Frustrating spins 1/2 on a polyhedron of 4 triangles, 4 quadrilaterals and 2 pentagons

All 11 sites have spin s = 1/2. H = Σ J Sᵢ·Sⱼ over 19 bonds:
J = 2 on 2–5, 3–4, 4–5, 4–10, 5–11
J = 1 on 1–2, 1–8, 2–3, 4–9, 6–8, 7–8, 7–11, 8–9, 10–11
J = x on 1–6, 3–9, 5–6, 6–7, 9–10
As x rises from 0, bound the first point x* at which the ground state's total spin changes.

Bounds are rounded outwards (lower ones down, upper ones up), and the intercepts and slopes of the states' lines are rounded up. Percentages come from the printed bounds.

Write H = A + xB. For x ≤ 0, Lieb–Mattis applies to the sublattices {1,3,5,6,7,9,10} and {2,4,8,11}, of spins 7×1/2 = 7/2 and 4×1/2 = 2, so S = 3/2. Let E be the lowest energy with S = 3/2, and F that of the other 5 sectors. Certified diagonalization (<0.1 s) gives, at x = 0:
S | multiplets | energy ≥ | slope ⟨B⟩ ≤
1/2 | 132 | −6.729 | −0.403
3/2 | 165 | −7.193 | 0.980
5/2 | 110 | −5.718 | 0.963
7/2 | 44 | −3.239 | 1.038
9/2 | 10 | −0.288 | 1.076
The one sector left out has energy ≥ 4.749.

Split B into solvable pieces, with S(…) summing spins:
  S₆·S(1,5,7) ≥ −(1/2)×(3/2 + 1) = −1.25
  S₉·S(3,10) ≥ −(1/2)×(1 + 1) = −1
So B ≥ −1.25 − 1 = −2.25. By Weyl, F ≥ −6.729 − 2.25x while E's state at x = 0 gives E ≤ −7.192 + 0.98x, so x* ≥ 0.463/3.23 ≥ 0.143.

E and F are concave, so they lie above their chords and below their states' lines ⟨A⟩ + x⟨B⟩. The spin holds while one of E's lines is under F's chords, and has changed once one of F's lines is under E's chords. A coarse scan first finds the spin changed at x = 0.5, so start there.
x = 0.5: E ≥ −6.765 with line −7.099 + 0.671x, and F ≥ −7.102 (S = 1/2) with line −6.636 − 0.929x.
  −7.192 + 0.98x minus F's chord is −0.463 at 0 and 0.4 at 0.5, so x* ≥ 0.5×0.463/0.863 ≥ 0.268.
  −6.636 − 0.929x minus E's chord is 0.557 at 0 and −0.3355 at 0.5, so x* ≤ 0.5×0.557/0.8925 ≤ 0.313.
x = 0.3: E ≥ −6.917 with line −7.169 + 0.843x, and F ≥ −6.928 (S = 1/2) with line −6.682 − 0.814x.
  −7.169 + 0.843x minus F's chord is −0.44 at 0 and 0.0119 at 0.3, so x* ≥ 0.3×0.44/0.4519 ≥ 0.2921.
  −6.682 − 0.814x minus E's chord is 0.511 at 0 and −0.0092 at 0.3, so x* ≤ 0.3×0.511/0.5202 ≤ 0.2947.
x = 0.293: E ≥ −6.9229 with line −7.1708 + 0.8466x, and F ≥ −6.9214 (S = 1/2) with line −6.6841 − 0.8096x.
  [0, 0.293] is safe: at worst, at 0.293, −6.9227 < −6.9214.
  −7.1708 + 0.8466x minus F's chord is −0.0013462 at 0.293 and 0.01118 at 0.3, so x* ≥ 0.293 + 0.007×0.0013462/0.0125262 ≥ 0.2937.
  −6.6841 − 0.8096x minus E's chord is 0.0015872 at 0.293 and −0.00998 at 0.3, so x* ≤ 0.293 + 0.007×0.0015872/0.0115672 ≤ 0.2940.

So 0.2937 ≤ x* ≤ 0.2940. The width is 0.10% of the lower end, and Weyl's bound reached 49% of that end. To first order in x, S = 1/2 would cross at (−6.729 + 7.193)/(0.98 + 0.403) ≈ 0.336. Classical spins start to cant near 0.227. Further diagonalization finds a ground state with S = 1/2 at x = 0.295, 0.5, 1, 1.5, 2, 3, 5 and 10.